Ground-state phase diagram of the lattice gas on the bcc lattice

The infinite bcc lattice consists of the integer points (x, y, z) with all three coordinates even or all odd, with metric R² = x² + y² + z². Each site has an occupation n = 0 or 1, and H = Σ V nᵢnⱼ + Σ W nᵢnⱼnₖ − Σ μ nᵢ, counting each pair once, with couplings labelled by symmetry class. W acts on every image of the triangle (0,0,0), (2,2,0), (1,1,1) (12 per site).

class | R² | example | pairs per site
1 | 3 | (0,0,0) to (1,1,1) | 4

Bound the ground-state energy per site, E₀, for all real V₁, W and μ.

With spatial averages θ = ⟨n⟩, P = ⟨nᵢnⱼ⟩ and T = ⟨nᵢnⱼnₖ⟩, the energy per site is E = −μθ + 4V₁P₁ + 12WT. An inequality that holds in every state of a small cluster can be averaged over all the cluster's symmetry images. That makes it a linear constraint on these moments in any configuration, periodic or not. Below, a, b, c, … are the values on a cluster's sites, in order, and brackets give the classes of their pairs.

On the pair a (0,0,0), b (1,1,1) [in class 1], L₁ = ⟨(1−a)(1−b)⟩ = 1 − 2θ + P₁ ≥ 0.
On the triangle a (0,0,0), b (2,2,0), c (1,1,1) [ac, bc in class 1; abc in T], ⟨ac(1−b) + bc(1−a)⟩ = 2P₁ − 2T, so L₂ = P₁ − T ≥ 0.
On the sites of L₂, L₃ = ⟨c(1−a)(1−b)⟩ = θ − 2P₁ + T ≥ 0.
On the centred tetrahedron a (0,0,0), b (2,2,0), c (1,1,1), d (2,0,2), e (0,2,2), add these lines, whose means follow the arrows:
  c → θ
  −(ac + bc + cd + ce) → −4P₁
  abc + acd + ace + bcd + bce + cde → 6T
Over 2⁵ states the least sum is 0, so L₄ = θ − 4P₁ + 6T ≥ 0.
On the sites of L₄, add:
  3c → 3θ
  −2(ac + bc + cd + ce) → −8P₁
  abc + acd + ace + bcd + bce + cde → 6T
Over 2⁵ states the least sum is 0, so L₅ = 3θ − 8P₁ + 6T ≥ 0.
On a (1,1,−1), b (0,0,0), c (2,0,0), d (0,2,0), e (1,−1,1), f (−1,1,1), g (1,1,1), k (0,0,2), add:
  −(a + b + c + d + e + f + g + k) → −8θ
  abe + abf + acd + ace + adf + bef + cdg + cek + cgk + dfk + dgk + efk → 12T
Over 2⁸ states the least sum is −4, so L₆ = 1 − 2θ + 3T ≥ 0.

These, with the obvious T ≥ 0, enclose a polytope with 6 vertices. As E is linear, its least value at a vertex bounds E₀ from below.

vertex | k with Lₖ = 0 | θ | P₁ | T | E
I | 1, 2, 3 | 1 | 1 | 1 | 4V₁ + 12W − μ
II | 2, 3, 4, 5 | 0 | 0 | 0 | 0
III | 1, 2, 6 | 1/2 | 0 | 0 | −μ/2
IV | 1, 4, 5, 6 | 2/3 | 1/3 | 1/9 | (4V₁ + 4W − 2μ)/3
V | 4, 6 | 1/2 | 1/8 | 0 | (V₁ − μ)/2
VI | 1, 3, 5 | 4/5 | 3/5 | 2/5 | (12V₁ + 24W − 4μ)/5

Periodic structures realize these:
I: the full lattice.
II: the empty lattice.
III: particles only where x ≡ 0 mod 2 (2-site cell, B2 order).
IV: vacancies only where z ≡ 0 mod 3 (3-site cell, C11b order).
V: particles only where 3x − z ≡ 0, 2 mod 8 (4-site cell, space group Imma).
VI: vacancies only where 2x + z ≡ 0 mod 5 (5-site cell, space group I4/m).

As all 6 are realized, the bound is always exact. A realized vertex is a ground state wherever no adjacent vertex (in brackets) is lower:
I: μ ≥ 4V₁ + 12W (II), μ ≥ 8V₁ + 24W (III), μ ≥ 8V₁ + 36W (VI).
II: 4V₁ + 12W ≥ μ (I), μ ≤ 0 (III), 2V₁ + 2W ≥ μ (IV), V₁ ≥ μ (V), 3V₁ + 6W ≥ μ (VI).
III: 8V₁ + 24W ≥ μ (I), μ ≥ 0 (II), 8V₁ + 8W ≥ μ (IV), V₁ ≥ 0 (V).
IV: μ ≥ 2V₁ + 2W (II), μ ≥ 8V₁ + 8W (III), μ ≥ 5V₁ + 8W (V), 8V₁ + 26W ≥ μ (VI).
V: μ ≥ V₁ (II), V₁ ≤ 0 (III), 5V₁ + 8W ≥ μ (IV).
VI: 8V₁ + 36W ≥ μ (I), μ ≥ 3V₁ + 6W (II), μ ≥ 8V₁ + 26W (IV).

The last table starts from the box in which each moment has its own range, and admits the Lₖ by cluster size. It counts the region's vertices and those that a structure realizes. The searches whose results were kept took 0.2 s, with candidate clusters and inequalities already listed.

inequalities | vertices | realized | relative volume
none | 8 | 2 | 42.8
up to 2 sites | 8 | 3 | 32.1
up to 3 sites | 4 | 3 | 1.19
up to 5 sites | 6 | 5 | 1.01
up to 8 sites | 6 | 6 | 1.00